Carrying a lower bound's operators from one molecule to another: 8 electrons in 6 orbitals of N-methylformamide

N-methylformamide (C₂H₅NO, SMILES CNC=O, with its heavy atoms numbered from the left). Bond lengths in Å: N–C3 1.34; C3–O 1.20. We keep 8 electrons in 6 localized RHF/6-31G* orbitals, and freeze the other 24. Filled in the mean field: 1 = σ(N–C3), 2 = sp(O), 3 = π(C3–O), 4 = p(N). Empty: 5 = π*(C3–O), 6 = σ*(N–C3).

Let a_p and b_p remove an up and a down electron from orbital p, and E_pq = a_p†a_q + b_p†b_q. Then H = Σ h_pq E_pq + ½ Σ (pq|rs) (E_pq E_rs − δ_qr E_ps) is defined by these rounded integrals, with h_pq = h_qp and (pq|rs) = (qp|rs) = (rs|pq). Any others are set to zero. That can drop small repulsion integrals, apart from their mean field, which we add to h. With that and the rounding, this H is only a model of the active space. Energies are in millihartree.
h11 = −4087, h22 = −3790, h33 = −3473, h44 = −3136, h55 = −3022, h66 = −2858, h12 = 31, h16 = −51, h26 = −14, h34 = −47, h35 = 173, h45 = −47
(11|11) = 817, (11|22) = 260, (11|33) = 338, (11|44) = 578, (11|55) = 473, (11|66) = 709, (22|22) = 874, (22|33) = 612, (22|44) = 220, (22|55) = 434, (22|66) = 304, (33|33) = 620, (33|44) = 270, (33|55) = 489, (33|66) = 379, (44|44) = 598, (44|55) = 379, (44|66) = 527, (55|55) = 528, (55|66) = 500, (66|66) = 685
(13|13) = 5, (14|14) = 65, (15|15) = 19, (16|16) = 160, (23|23) = 72, (24|24) = 2, (25|25) = 40, (26|26) = 9, (34|34) = 10, (35|35) = 128, (36|36) = 8, (45|45) = 67, (46|46) = 27, (56|56) = 33
(11|12) = −5, (11|16) = 52, (11|26) = 13, (11|34) = 24, (11|35) = 85, (11|45) = −32, (22|12) = 5, (22|16) = −38, (22|26) = −14, (22|34) = −34, (22|35) = −187, (22|45) = 59, (33|12) = −2, (33|16) = −59, (33|26) = −5, (33|34) = −13, (33|35) = −107, (33|45) = 67, (44|12) = −2, (44|16) = 104, (44|26) = 9, (44|35) = 54, (44|45) = −96, (55|12) = −3, (55|16) = −62, (55|34) = 15, (55|35) = 22, (55|45) = 49, (66|12) = −5, (66|16) = 14, (66|26) = 8, (66|34) = 21, (66|35) = 78, (66|45) = −14
(12|16) = 3, (12|26) = −2, (12|35) = −3, (13|14) = 9, (13|15) = 9, (13|25) = −2, (13|36) = −6, (13|46) = −4, (13|56) = −11, (14|15) = 4, (14|23) = 2, (14|25) = −5, (14|36) = −11, (14|46) = 23, (14|56) = −33, (15|24) = −2, (15|25) = −5, (15|36) = −9, (15|46) = −16, (15|56) = −16, (16|34) = −17, (16|35) = −20, (16|45) = −78, (23|24) = −11, (23|25) = −51, (24|25) = 9, (24|56) = 2, (25|36) = 3, (25|46) = 2, (25|56) = 5, (26|34) = 2, (26|35) = 5, (26|45) = −2, (34|35) = 31, (34|45) = 12, (36|46) = 3, (36|56) = 13

E₀ is the lowest energy of this finite-basis H for 8 electrons with total spin 0. ⟨H⟩ is linear in the moments γ_pq = ⟨E_pq⟩ and Γ(pq|rs) = ⟨E_pq E_rs⟩ − δ_qr γ_ps, the spin-free one- and two-electron reduced density matrices (RDMs). As H is real, we can take the state to be real, with γ_pq = γ_qp and Γ(pq|rs) = Γ(rs|pq) = Γ(qp|sr). Minimizing ⟨H⟩ over all values of the moments that meet a chosen set of necessary conditions is a semidefinite program, and gives a lower bound (the variational 2-RDM method, or bootstrap).

Our operators are the excitations E_pq, the triplet excitations M_pq = √6 b_p†a_q, the singlet pairs S_pq = b_q a_p + b_p a_q, the triplet pairs T_pq = √6 a_q a_p, the hole pairs S† and T†, and c_p = √2 a_p and c†. The square roots only clear fractions. Averaging a state over all directions of its spin leaves γ and Γ unchanged, so we always do so, for trial states too. Then γ and Γ determine the averages of our operators' products. Normal ordering gives
⟨E_pq†E_rs⟩ = δ_pr γ_qs + Γ(qp|rs)
⟨M_pq†M_rs⟩ = 3δ_pr γ_qs − Γ(qp|rs) − 2Γ(qs|rp)
⟨S_pq†S_rs⟩ = Γ(pr|qs) + Γ(ps|qr)
For holes, add 2δ_pq w_rs + 2δ_rs w_pq − δ_ps w_rq − δ_rq w_ps to each Γ(pq|rs), where w = δ − γ.

The N-representability conditions that we impose are:
- Sum rules, two for the number of electrons and one for the total spin: Σ γ_pp = 8, Σ_r Γ(pq|rr) = 7γ_pq and Σ_r Γ(pr|rq) = −2γ_pq.
- Box bounds: 0 ≤ γ_pp ≤ 2, 0 ≤ Γ(pp|qq) ≤ 4, and any other γ is within ±1 and Γ within ±2.
- ⟨A†A⟩ ≥ 0 for each single operator A above.
- The square O†O has ⟨O†O⟩ ≥ 0 for every real combination O of the operators in a chosen basis, so that their moment matrix ⟨A†B⟩ is positive semidefinite. It has a block for each type of operator, and the constant 1 counts as type E. Complete blocks give the P (S, T), Q (S†, T†) and G (E, M) conditions.

This H is small enough to diagonalize, so we do that first. To make a trial state, we take the main kets of the exact lowest state, and optimize and round their amplitudes. This trial state, which we don't normalize, gives an upper bound. In its kets, pq creates the singlet pair a_p†b_q† + a_q†b_p†, and pp creates a_p†b_p†.
ψ = 500|11 22 33 44⟩ − 65|11 22 44 55⟩ − 30|22 33 44 66⟩ − 27|11 22 33 55⟩ + 14|11 22 35 44⟩ + 14|16 22 33 45⟩ + 9|11 22 33 45⟩ − 8|11 33 44 55⟩ − 7|11 22 33 66⟩ − 7|11 22 34 55⟩ − 5|14 22 33 56⟩ − 4|16 22 33 55⟩ − 4|22 33 44 55⟩ + 4|22 44 55 66⟩ − 3|13 22 44 56⟩ − 2|16 22 34 55⟩ + 2|22 33 45 66⟩ + 2|22 33 55 66⟩ + |11 26 33 45⟩ + |16 22 35 44⟩ − |22 35 44 66⟩
Its energy is U ≈ −17300.623, and its correlation energy, counted from its first ket, is 42. The orbitals hold 1.99, 2.00, 1.96, 1.99, 0.05 and 0.01 electrons. By the gap we mean U minus the lower bound, and by a gain or loss a rise or fall of the lower bound. We also solve with complete blocks beforehand, and use that bound and E₀ to judge our progress and decide when to stop.

We start from 72 operators, and add 11 by a quick search that, after each solve, takes the candidate with the highest estimated gain per operator. That gives this basis:
Complete blocks: M, S, T†
Block E: E16, E35, E45, E54, E61
Block S†: S11†, S22†, S33†, S44†, S55†, S66†
The bound is then −17315.59.

At each step we look for single operators or small groups that would rule out the current minimizer, and shortlist them, mainly by cheap estimates that use ψ. We try each candidate by solving again, and keep the one that raises the bound most per operator. Those that we show or work through are picked afterwards: the winner, and a sample that favours large gains and violations. Choices are made before rounding, and ties or very near ties are broken arbitrarily. Gains, losses and computed bounds follow from the rounded gaps, so a very small gain or loss shows as zero. Moments, matrix entries, weights and other diagnostics are each rounded from unrounded values, so they can disagree in the last digits, or show as zero when small. Numbers are computed in floating point unless they are called proved. Proved bounds are rounded outwards, and the windows between them come from the printed numbers, as do percentages. By the minimizer we mean the optimal moments, taken near their analytic centre if they aren't unique.

In tables, O combines the new operators, and perhaps some already in the basis, so that its square has a negative average at the minimizer.

Steps 1 to 3, showing only what we keep:
step | gap | add | O | ⟨O†O⟩ | in ψ | gain
1 | 14.97 | S35† | S35† − 0.6 S33† | −0.062 | 0.010 | 3.13
2 | 11.84 | E33, E44, E53, E55 | E16 − 0.4 E33 + 0.4 E44 − 0.2 E55 − 0.1 E53 + 0.1 E61 | −0.031 | 0.030 | 6.46
3 | 5.38 | S23†, S25† | S23† − S25† | −0.033 | <0.0001 | 1.22

The dual solution is a certificate: it writes ⟨H⟩ as the bound plus nonnegative terms, such as weighted squares. A term's slack is its value in ψ, so the slacks add up to the gap and show where the bound, or ψ, falls short. In a tight certificate, an operator's square can therefore have a large weight only if the operator nearly annihilates ψ. A certificate's split into squares isn't unique, so squares that we quote in different places can come from different splits. If a square averages to −v at the minimizer, forcing it up to zero should raise the bound by about kv²/2, where k is its stiffness. A new operator often gains more than that, since it allows other squares too. One extra solve gives the stiffness of every square: 1/k = gᵀ(∇²Φ)⁻¹g, where g is the gradient of that average with respect to the independent moments, and Φ = −μ Σ log det is the interior-point solver's barrier, summed over the blocks and scalar inequalities, at the central path's point with μ = gap/200. These estimates can be a poor guide, so we leave them out at steps where box bounds account for much of the gap, and out of a step's table, or its set of worked examples, if that has an estimate far above the gap.

Step 4. The gap is 4.16. We try 27 candidates, and show 7.
The off-diagonal moments that lower the minimizer's energy most, relative to ψ, are Γ(16|45) = 0.140 (0.128 in ψ; coefficient −156 in ⟨H⟩, counting every term with this moment), Γ(16|16) = −0.130 (−0.119 in ψ; coefficient 160 in ⟨H⟩) and Γ(44|45) = 0.043 (0.035 in ψ; coefficient −192 in ⟨H⟩).
add | lowest eigenvector of the enlarged matrix | eigenvalue −v | eigenvector's square in ψ | k | kv²/2 | gain
E15, E36, E46 | 0.6 E46 − 0.6 E15 + 0.5 E36 | −0.0075 | 0.00029 | 33000 | 0.93 | 0.85
E26 | 0.7 E26 + 0.5 E35 − 0.4 E45 + 0.3 E16 + … | −0.0094 | 0.0011 | 3900 | 0.17 | 0.30
E43 | 0.9 E16 − 0.4 E43 − 0.3 E35 − 0.09 E45 + … | −0.0031 | 0.0018 | 21000 | 0.10 | 0.26
E66 | 0.7 E35 − 0.5 E16 − 0.4 E45 − 0.2 E66 + … | −0.00072 | 0.00052 | 54000 | 0.01 | 0.06
S12† | 0.7 S33† − 0.7 S12† + 0.1 S44† + 0.1 S55† + … | −0.0081 | 0.00016 | 800 | 0.03 | 0.06
S34† | 0.6 S34† + 0.6 S11† + 0.4 S35† − 0.3 S33† + … | −0.0059 | 0.00075 | 2000 | 0.03 | 0.31
S56† | S23† + 0.024 S56† + … | −0.0011 | 0.0011 | 75000 | 0.05 | 0.14
We keep S34†, which puts a singlet pair into π(C3–O) and p(N). Since S34† puts an electron into the nearly full p(N), it nearly annihilates ψ, and its square averages to only 0.0009 there. The new certificate has S34† in the square of S35† − 0.45 S33† + 0.36 S34† + 0.006 S66† + …, with weight 190, and its cross terms with S34† supply 1.5 of the coefficient 6 of Γ(36|46) in ⟨H⟩.

Step 5. The gap is 3.85. We try 26 candidates, and show 10.
Slack in each block or other part of the certificate, leaving out any that rounds to zero: single operators 0.15, E 0.26, M 2.10, S 0.20, S† 0.24, T† 0.90.
Terms with most slack, taking at most one from each block: the square of M66 − 0.69 M16 + 0.5 M11 + 0.37 M55 + … with weight 45 has 0.6; the square of T16† + 0.38 T45† + 0.23 T35† + 0.14 T34† + … with weight 158 has 0.41; the square of E16 − 0.33 E45 + 0.13 E44 − 0.12 E55 + … with weight 526 has 0.26.
(a) The minimizer has Γ(26|35) = −0.029 (0.000 in ψ; coefficient 10 in ⟨H⟩) and Γ(26|53) = −0.0024 (0.0001 in ψ; coefficient 10 in ⟨H⟩). For A = E26, B = E35 and C = E53,
⟨A†A⟩ = γ66 + Γ(26|62) = 0.0010
⟨A†B⟩ = Γ(26|53) = −0.0024, ⟨B†B⟩ = γ55 + Γ(35|53) = 0.039
⟨A†C⟩ = Γ(26|35) = −0.029, ⟨B†C⟩ = Γ(35|35) = −0.253, ⟨C†C⟩ = γ33 + Γ(35|53) = 1.95
So O = A + 0.7B + 0.1C has ⟨O†O⟩ = −0.0050, against 0.0022 in ψ.
Adding E26 would give the enlarged matrix the lowest eigenvalue −0.0092, whose eigenvector's square has stiffness 4000, which suggests a gain of 0.17. It gains 0.29.
(b) For A = S33†, B = S45† and C = S55†,
⟨A†A⟩ = 4 − 4γ33 + 2Γ(33|33) = 0.0662
⟨A†B⟩ = 2Γ(34|35) = 0.0070, ⟨B†B⟩ = 2 − γ44 − γ55 + Γ(44|55) + Γ(45|54) = 0.012
⟨A†C⟩ = 2Γ(35|35) = −0.5065, ⟨B†C⟩ = −2γ45 + 2Γ(45|55) = −0.083, ⟨C†C⟩ = 4 − 4γ55 + 2Γ(55|55) = 3.876
So O = A + 0.3B + 0.14C has ⟨O†O⟩ = −0.0013, against 0.00090 in ψ.
Adding S45† would give eigenvalue −0.0027 and stiffness 18000, so we expect 0.07. It gains 0.13.
(c) The minimizer has Γ(15|46) = −0.005 (−0.035 in ψ; coefficient −32 in ⟨H⟩). For A = S14† and B = S56†,
⟨A†A⟩ = 2 − γ11 − γ44 + Γ(11|44) + Γ(14|41) = 0.0051
⟨A†B⟩ = Γ(15|46) + Γ(16|45) = 0.134, ⟨B†B⟩ = 2 − γ55 − γ66 + Γ(55|66) + Γ(56|65) = 1.95
So O = A − 0.07B has ⟨O†O⟩ = −0.0041, against 0.0011 in ψ.
Adding S14† and S56† would give eigenvalue −0.0075 and stiffness 4200, so we expect 0.12. They gain 0.31, and separately they gain 0.01 and 0.15.
Gains from other candidates: E15, E36 and E46 → 0.93; E15 and E46 → 0.54; S12† → 0.07; S13†, S14† and S56† → 0.38; S14† → 0.01; S26† → 0.06; S56† → 0.15.
We keep E15, E36 and E46. Since E46 puts an electron into the nearly full p(N), it nearly annihilates ψ, and its square averages to only 0.0012 there. The new certificate has E46 in the square of E46 − 0.65 E15 + 0.43 E36, with weight 141.

Steps 6 and 7, showing only what we keep:
step | gap | add | O | ⟨O†O⟩ | in ψ | gain
6 | 2.917 | E26 | E26 + 0.7 E35 + 0.1 E53 | −0.0080 | 0.0022 | 0.281
7 | 2.636 | S13†, S14†, S56† | S14† + 0.6 S13† − 0.1 S56† | −0.0084 | 0.0038 | 0.411

With 15 operators added, the gap is 2.225. We stop here, and accept this gap against the 1.021 that complete blocks would leave. We try removing each operator in turn, and drop 20 that add little. We keep these, with a gap of 2.357:
Complete blocks: T†
Block E: E15, E16, E26, E33, E35, E36, E44, E45, E46, E53, E54, E55, E61
Block M: all but M22, M23, M32, M62 and M65
Block S: S11, S33, S35, S44, S55, S66
Block S†: all but S12†, S15†, S16†, S24†, S26†, S36†, S45† and S46†

The sum-of-squares certificate for the conditions that we chose, rounded to rational numbers and verified in exact arithmetic, proves E₀ ≥ −17302.980. These are some of its main squares:
weight | operator | slack
531 | E16 − 0.36 E45 + 0.12 E44 − 0.11 E33 + … | 0.21
115 | S33† + 0.2 S34† + 0.13 S55† + 0.05 S44† + … | 0.02
91 | T15† − 0.91 T46† − 0.24 T36† − 0.19 T14† + … | 0.38
64 | M35 − 0.21 M11 − 0.21 M66 − 0.2 M45 + … | 0.14
To see why S33† and S55† go together, note that S33†|11 22 44 55⟩ = S55†|11 22 33 44⟩. These kets have amplitudes −65 and 500 in ψ, so they cancel in S33† + 0.13 S55†. Its square averages to 0.00001 in ψ, against 0.066 for S33† alone.
The sum M11 + M66 is √6 times the spin-lowering operator of σ(N–C3) and σ*(N–C3) together, whose spins largely cancel: its square averages to 0.0032 in ψ, against 0.015 for M11 alone.

With the trial state, we have proved −17302.980 ≤ E₀ ≤ −17300.622, a window of 2.358, or 5.6% of ψ's correlation energy. Our earlier diagonalization gave E₀ ≈ −17300.798, so the lower bound is off by 2.182 and the upper by 0.176.

The next molecule: The molecule CH₅NSSi (SMILES CSN=[SiH2]), turned about its S–N bond so that the dihedral C–S–N–Si is 30° (from 180°). Bond lengths in Å: N–Si 1.62; Si–H8 1.45. We keep 8 electrons in 6 localized RHF/6-31G* orbitals, and freeze the other 40. Filled in the mean field: 1 = σ(Si–H8), 2 = sp(N), 3 = π(N–Si), 4 = p(S). Empty: 5 = π*(N–Si), 6 = σ*(Si–H8). We choose molecules whose active orbitals, when localized, have the same pattern of σ and π bonds, if any. We number each one's orbitals to match the last as well as we can, by their integrals and mean-field density, and carry each operator over by those numbers. H now has these integrals:
h11 = −2410, h22 = −3067, h33 = −2750, h44 = −2091, h55 = −2231, h66 = −1802, h12 = −50, h13 = 2, h14 = −1, h15 = −7, h16 = −62, h23 = 1, h24 = −41, h26 = 104, h34 = −132, h35 = −416, h36 = 10, h45 = −59, h56 = 2
(11|11) = 592, (11|22) = 229, (11|33) = 251, (11|44) = 136, (11|55) = 292, (11|66) = 511, (22|22) = 680, (22|33) = 476, (22|44) = 257, (22|55) = 378, (22|66) = 263, (33|33) = 468, (33|44) = 242, (33|55) = 385, (33|66) = 278, (44|44) = 459, (44|55) = 208, (44|66) = 152, (55|55) = 370, (55|66) = 306, (66|66) = 487
(12|12) = 2, (13|13) = 6, (15|15) = 19, (16|16) = 117, (23|23) = 36, (25|25) = 23, (26|26) = 14, (34|34) = 5, (35|35) = 112, (36|36) = 8, (45|45) = 13, (56|56) = 20
(11|12) = −14, (11|16) = −74, (11|26) = 16, (11|34) = −9, (11|35) = −43, (11|45) = 27, (11|56) = 4, (22|12) = 11, (22|15) = 2, (22|16) = 25, (22|24) = 3, (22|26) = −62, (22|34) = 24, (22|35) = 157, (22|36) = −4, (22|45) = 15, (22|56) = −2, (33|12) = 8, (33|15) = 2, (33|16) = 34, (33|24) = 3, (33|26) = −27, (33|34) = 17, (33|35) = 109, (33|36) = −3, (33|45) = 21, (44|12) = 4, (44|16) = 13, (44|26) = −8, (44|34) = 13, (44|35) = 48, (44|45) = −45, (55|12) = 3, (55|15) = 2, (55|16) = 39, (55|26) = −15, (55|34) = 5, (55|35) = 41, (55|36) = −2, (55|45) = 25, (66|12) = −10, (66|16) = −68, (66|26) = 13, (66|34) = −7, (66|35) = −30, (66|45) = 26, (66|56) = 3
(12|16) = 8, (12|35) = 4, (13|14) = −2, (13|15) = −10, (13|23) = 2, (13|25) = 2, (13|36) = 6, (13|46) = −2, (13|56) = −10, (14|15) = 3, (14|36) = −2, (14|56) = 3, (15|16) = 2, (15|23) = −2, (15|25) = −3, (15|36) = −9, (15|46) = 3, (15|56) = 17, (16|26) = −6, (16|34) = −2, (16|35) = −8, (16|45) = 4, (23|24) = 3, (23|25) = 26, (23|36) = −2, (23|56) = −7, (24|25) = 2, (24|35) = 2, (25|36) = −3, (25|56) = −6, (26|34) = −3, (26|35) = −25, (34|35) = 18, (35|45) = −4, (35|56) = −3, (36|46) = −2, (36|56) = −10, (46|56) = 3

As before, we first diagonalize H, solve with complete blocks, and make a trial state:
ψ = 200|11 22 33 44⟩ − 41|11 22 44 55⟩ − 17|22 33 44 66⟩ − 7|11 22 34 55⟩ − 7|11 22 35 44⟩ + 4|11 26 35 44⟩ − 4|11 33 44 55⟩ + 4|22 44 55 66⟩ − 3|11 22 33 55⟩ − 3|13 22 44 56⟩ + 2|11 26 33 44⟩ − 2|22 33 44 55⟩ + |11 26 44 55⟩ − |11 33 44 66⟩ − |12 33 44 66⟩ − |16 22 35 44⟩
Its energy is U ≈ −12207.332, and its correlation energy, counted from its first ket, is 36. The orbitals hold 1.98, 2.00, 1.91, 2.00, 0.09 and 0.02 electrons.

With the same 78 operators, the bound is −12229.42 and the gap is 22.09. This is what removing some of them would lose, for the last H and for this one:
operator | loss before | loss now
E35 | 1.91 | 3.05
M24 | 0.134 | 0.05
M36 | 11.87 | 37.2
M42 | 0.629 | 0.43
M61 | 1.06 | 3.57
M66 | 88.1 | 319
S55 | 50.1 | 20.9
S22† | 411 | 218.1
S33† | 149.5 | 76.2
S35† | 205.8 | 106.1

Step 1. The gap is 22.09. We try 27 candidates, and show 7.
(a) The minimizer has Γ(23|63) = 2 (0.00 in ψ; coefficient −4 in ⟨H⟩), γ33 = 1.91, γ66 = 0.03, Γ(22|33) = 3.80, Γ(23|32) = −1.89, Γ(33|66) = 0.05 and Γ(36|63) = −0.03. For O = M23 + M36,
⟨O†O⟩ = [3γ33 − 2Γ(22|33) − Γ(23|32)] + [3γ66 − 2Γ(33|66) − Γ(36|63)] − 6Γ(23|63) = 0.02 + 0.02 − 12.00 = −11.96, against less than 0.1 in ψ.
Adding M23 would constrain Γ(23|63) and Γ(13|23), whose box-bound terms have slack 8.0 + 8.0 = 16.0. It gains 16.09.
(b) The minimizer has Γ(13|23) = −2 (0.00 in ψ; coefficient 4 in ⟨H⟩), γ22 = 1.98, Γ(11|33) = 3.78 and Γ(13|31) = −1.88. For O = M13 − M32,
⟨O†O⟩ = [3γ33 − 2Γ(11|33) − Γ(13|31)] + [3γ22 − 2Γ(22|33) − Γ(23|32)] + 6Γ(13|23) = 0.05 + 0.23 − 12.00 = −11.72, against 0.3 in ψ.
Adding M32 would constrain Γ(23|63) and Γ(13|23), whose box-bound terms have slack 8.0 + 8.0 = 16.0. It gains 15.20.
(c) For O = E23 − E36,
⟨O†O⟩ = [γ33 + Γ(23|32)] + [γ66 + Γ(36|63)] − 2Γ(23|63) = 0.02 + 0.00 − 4.00 = −3.98, against less than 0.01 in ψ.
Adding E23 would constrain Γ(23|63), whose box-bound term has slack 8.0. It gains 7.98.
Gains from other candidates: M65 → 0.41; S12 → 4.78; S26 → 8.01; S26† → 8.34.
We keep M23, which moves an electron from π(N–Si) to sp(N) and flips its spin. The new certificate has M23 in the square of M25 − 0.77 M23 − 0.48 M13 + 0.45 M41 + …, with weight 8.5.

Step 2. The gap is 6.00. We try 24 candidates, and show 8.
Slack by part: single operators 0.1, E 0.6, M 3.3, S 0.2, S† 1.0, T† 0.8.
Terms with most slack: the square of M56 − 0.24 M15 + 0.19 M13 + 0.17 M41 + … with weight 23 has 1.4; the square of S22† + 0.88 S11† + 0.2 S44† + 0.17 S35† + … with weight 66 has 0.45; the square of E35 − 0.97 E26 + 0.35 E33 − 0.29 E44 + … with weight 49 has 0.44.
add | eigenvector | −v | in ψ | k | kv²/2 | gain
E62 | 0.8 E35 − 0.5 E26 + 0.2 E16 − 0.07 E62 + … | −0.010 | 0.0053 | 13000 | 0.65 | 0.78
M32 | 0.5 M56 + 0.4 M13 − 0.4 M36 − 0.2 M32 + … | −0.011 | 0.031 | 3.6 | <0.01 | 0.11
M62 | 0.8 M16 − 0.4 M26 + 0.3 M11 + 0.03 M62 + … | −0.0042 | 0.013 | 840 | 0.01 | 0.18
M65 | 0.8 M46 − 0.6 M65 − 0.08 M56 + 0.08 M25 + … | −0.18 | 0.079 | 16 | 0.26 | 0.41
S16 | 0.7 S66 − 0.7 S16 − 0.1 S55 + 0.06 S11 + … | −0.012 | 0.0014 | 1500 | 0.11 | 0.34
S45 | 0.8 S66 + 0.6 S45 − 0.08 S35 + 0.07 S11 + … | −0.14 | 0.032 | 31 | 0.30 | 0.34
S16† | 0.7 S16† + 0.4 S33† − 0.4 S11† − 0.3 S35† + … | −0.019 | 0.0020 | 1200 | 0.22 | 0.59
S45† | 0.8 S45† + 0.6 S11† + 0.2 S22† + 0.1 S66† + … | −0.023 | 0.010 | 850 | 0.22 | 0.36
We keep E62, which moves an electron from sp(N) to σ*(Si–H8). The new certificate has E62 in the square of E35 − 0.69 E26 + 0.31 E33 − 0.07 E62 + …, with weight 70, and its cross terms with E62 supply −9.1 of the coefficient −50 of Γ(26|35) in ⟨H⟩.

Step 3. The gap is 5.22. We try 26 candidates, and show 7.
add | eigenvector | −v | in ψ | k | kv²/2 | gain
E11, E66 | 0.5 E66 + 0.5 E11 − 0.4 E35 − 0.3 E33 + … | −0.022 | 0.0014 | 1400 | 0.34 | 1.56
E65 | 0.8 E46 + 0.5 E65 + 0.1 E15 + … | −0.058 | 0.024 | 140 | 0.24 | 0.25
M65 | 0.8 M46 − 0.6 M65 − 0.08 M56 + 0.07 M25 + … | −0.20 | 0.080 | 15 | 0.30 | 0.44
S16 | 0.7 S16 − 0.7 S66 + 0.2 S55 − 0.09 S35 + … | −0.013 | 0.0015 | 1600 | 0.14 | 0.36
S45 | 0.8 S66 + 0.6 S45 − 0.08 S35 + 0.07 S11 + … | −0.15 | 0.032 | 30 | 0.34 | 0.37
S16† | 0.8 S16† + 0.4 S33† − 0.4 S11† − 0.3 S35† + … | −0.017 | 0.0016 | 1300 | 0.19 | 0.50
S45† | 0.8 S45† + 0.6 S11† + 0.2 S22† + 0.1 S66† + … | −0.025 | 0.010 | 950 | 0.30 | 0.41
We keep E11 and E66. The sum E11 + E66 counts the electrons in σ(Si–H8) and σ*(Si–H8) together, and that number fluctuates much less than its parts: its variance is 0.0023 in ψ, against 0.030 for E11 alone. The new certificate has E11 in the square of E35 − 0.57 E11 − 0.56 E66 + 0.33 E16 + …, with weight 110, and its cross terms with E11 supply −42 of the coefficient −124 of γ16 in ⟨H⟩.

With 4 operators added, the gap is 3.66. We stop here, and accept this gap against the 1.773 that complete blocks would leave. We try removing each operator in turn, and drop 10 that add little. We keep these, with a gap of 3.95:
Block E: E11, E16, E26, E33, E35, E44, E45, E53, E54, E55, E61, E62, E66
Block M: all but M22, M24, M32, M62, M63 and M65
Block S: S11, S33, S35, S55, S66
Block S†: all but S12†, S14†, S15†, S16†, S24†, S26†, S36†, S45† and S46†
Block T†: all but T16†, T26† and T45†

The sum-of-squares certificate for the conditions that we chose, rounded to rational numbers and verified in exact arithmetic, proves E₀ ≥ −12211.28. These are some of its main squares:
weight | operator | slack
135 | E35 − 0.39 E11 − 0.38 E66 − 0.35 E26 + … | 0.15
114 | M16 + 0.2 M11 + 0.17 M66 − 0.11 M55 + … | 0.53
101 | S11† + 0.09 S66† − 0.07 S35† + 0.04 S55† + … | 0.26
53 | E16 − 0.42 E66 − 0.37 E11 − 0.31 E26 + … | 0.10
The sum E11 + E66 counts the electrons in σ(Si–H8) and σ*(Si–H8) together, and that number fluctuates much less than its parts: its variance is 0.0023 in ψ, against 0.031 for E66 alone.

With the trial state, we have proved −12211.28 ≤ E₀ ≤ −12207.33, a window of 3.95, or 11% of ψ's correlation energy. Our earlier diagonalization gave E₀ ≈ −12207.76, so the lower bound is off by 3.52 and the upper by 0.43.

Here is a summary, with the gap that each H has if we give it the final basis, or complete blocks:
molecule | gap at first | added | dropped | kept | gap then | with the final basis | with complete blocks
1 | 14.97 | 15 | 20 | 78 | 2.357 | 8.19 | 1.021
2 | 22.09 | 4 | 10 | 72 | 3.95 | 3.95 | 1.773